Closed-walk bounds for the Kitaev model on a modulated star lattice, K = (1, 2, 3, 3)

Spins 1/2, with their three Pauli matrices Γ, sit on an infinite star lattice with a periodic pattern of couplings. Its 2D cell has six sites (A1 to A4, B1, B2), and A4(−1,0) is A4 shifted by (−1,0) cells. Each cell's nine bonds form four symmetry classes:
class 1, K₁ = 1: A1–A3, A2–A4 (making dimers)
class 2, K₂ = 2: A1–B1, A2–B2, A3–B1, A4–B2 (making three-site paths)
class 3, K₃ = 3: A1–A2, A3–A4(−1,0) (making dimers)
class 4, K₄ = 3: B1–B2(0,−1) (making dimers)
A site uses a different Γ for each of its bonds in H = Σ K ΓᵢΓⱼ. Bound the ground-state energy per site, e, without assuming a flux sector.

Bounds are rounded outwards (lower ones down, upper ones up). Gaps come from the printed bounds.

Kitaev's mapping turns H into free Majorana fermions with conserved bond signs uᵢⱼ = −uⱼᵢ = ±1. For the best signs, e = −⟨|ε|⟩/2, averaged over the eigenvalues ε of Mᵢⱼ = iKuᵢⱼ. Row sums show |ε| ≤ 7. The moments μₙ = ⟨εⁿ⟩ count closed walks, and odd loops cancel against their reverses. Let w₁, w₂, w₃, w₄, w₅, w₆, w₇ be the mean product of iu around these loops, from −1 (π flux) to 1:
w₁: A1–A2–A4–A3(1,0)–B1(1,0)–B2(1,−1)–A2(1,−1)–A1(1,−1)–A3(1,−1)–A4(0,−1)–B2(0,−1)–B1, one dodecagon a cell
w₂: A1–A2–B2–A4–A3(1,0)–B1(1,0)–B2(1,−1)–A2(1,−1)–A1(1,−1)–A3(1,−1)–A4(0,−1)–A2(0,−1)–B2(0,−1)–B1, four 14-site loops a cell
w₃: A1–A2–B2–A4–A3(1,0)–B1(1,0)–B2(1,−1)–A2(1,−1)–A1(1,−1)–A3(1,−1)–A4(0,−1)–B2(0,−1)–B1–A3, four 14-site loops a cell
w₄: A1–A2–B2–A4–A3(1,0)–B1(1,0)–B2(1,−1)–A2(1,−1)–A1(1,−1)–B1(1,−1)–A3(1,−1)–A4(0,−1)–B2(0,−1)–B1, one 14-site loop a cell
w₅: A1–A2–A4–A3(1,0)–A1(1,0)–B1(1,0)–B2(1,−1)–A2(1,−1)–A1(1,−1)–A3(1,−1)–A4(0,−1)–B2(0,−1)–B1–A3, two 14-site loops a cell
w₆: A1–A2–A4–A3(1,0)–B1(1,0)–B2(1,−1)–A2(1,−1)–A1(1,−1)–A3(1,−1)–A4(0,−1)–A2(0,−1)–B2(0,−1)–B1–A3, two 14-site loops a cell
w₇: A1–A2–A4–A3(1,0)–B1(1,0)–B2(1,−1)–A4(1,−1)–A2(1,−1)–A1(1,−1)–A3(1,−1)–A4(0,−1)–B2(0,−1)–B1–A3, two 14-site loops a cell
With ΣK² = 14 at A1 and 17 at B1,
  μ₂ = 15
  μ₄ = 351
  μ₆ = 9531
  μ₈ = 277263
  μ₁₀ = 8378235
  μ₁₂ = 259263747 + 46656w₁
  μ₁₄ = 8155360179 + 5878656w₁ + 870912w₂ + 870912w₃ + 870912w₄ + 108864w₅ + 108864w₆ + 108864w₇
  μ₁₆ = 259658747631 + 453496320w₁ + 125411328w₂ + 125411328w₃ + 125411328w₄ + 15676416w₅ + 15676416w₆ + 15676416w₇ + 8024832v
where −1 ≤ v ≤ 1 averages the 15 further loops a cell that 16 steps can trace.

Cauchy–Schwarz gives e ≥ −√μ₂/2 ≥ −1.9365. An even polynomial that touches t = |ε| from above at 5/2 and 11/2 uses more:
  940775 + 242124t² − 5552t⁴ + 64t⁶ − 901120t = (2t − 5)²(2t − 11)²(311 + 64t + 4t²) ≥ 0.
Averaging gives 901120⟨|ε|⟩ ≤ 3233867 for any flux. So e ≥ −3233867/1802240 > −1.7944.

For a trial sector, take u = 1 along each bond as listed, but −1 on B1–B2(0,−1), repeated in every cell. Then w₁ = −1, w₂ = 1, w₃ = 1, w₄ = 1, w₅ = 1, w₆ = 1 and w₇ = 1, and this sector has μ₄ = 351 and μ₆ = 9531. Hölder's inequality gives e ≤ −√(μ₂³/μ₄)/2 ≤ −1.5504, and polynomials under |ε| of degree 8, 12, 16, 20 and 60 give −1.6891, −1.7241, −1.7458, −1.7519 and −1.7599. An uncertified band sum is −1.7603.

Any even polynomial above |ε| on [0, 7] bounds e from below once every loop is given its worst flux. A linear program picks one of each degree, and Sturm's theorem checks it. The last two columns describe the uncertified optimum.
degree | loop types | e ≥ | relative gap to −1.7599 | touches at t | w₁, w₂, w₃, w₄
2 | 0 | −1.9365 | 10% | 3.9 | –
4 | 0 | −1.8592 | 5.6% | 3.4, 7.0 | –
6 | 0 | −1.7932 | 1.9% | 2.4, 5.3 | –
8 | 0 | −1.7848 | 1.4% | 2.2, 5.1, 7.0 | –
10 | 0 | −1.7703 | 0.59% | 1.7, 4.0, 5.6 | –
12 | 1 | −1.7680 | 0.46% | 1.6, 3.8, 5.6, 7.0 | −1
14 | 7 | −1.7649 | 0.28% | 1.4, 3.4, 5.0, 5.8 | −1, 1, 1, 1
16 | 13 | −1.7644 | 0.26% | 1.4, 3.3, 4.9, 5.7, 7.0 | −1, 1, 1, 1
18 | 14 | −1.7631 | 0.18% | 1.3, 2.8, 3.9, 5.3, 5.8 | −1, 1, 1, 1
20 | 16 | −1.7627 | 0.16% | 1.2, 2.6, 3.8, 5.2, 5.8, 7.0 | −1, 1, 1, 1

The best lower bound is the table's entry for degree 20, from a separate polynomial that isn't printed. So −1.7627 ≤ e ≤ −1.7599. The 0.0028 between the bounds is too wide for this energy argument to fix the sign of w₁, w₂ or w₃. Only w₁, w₂ and w₃ were tested in this way.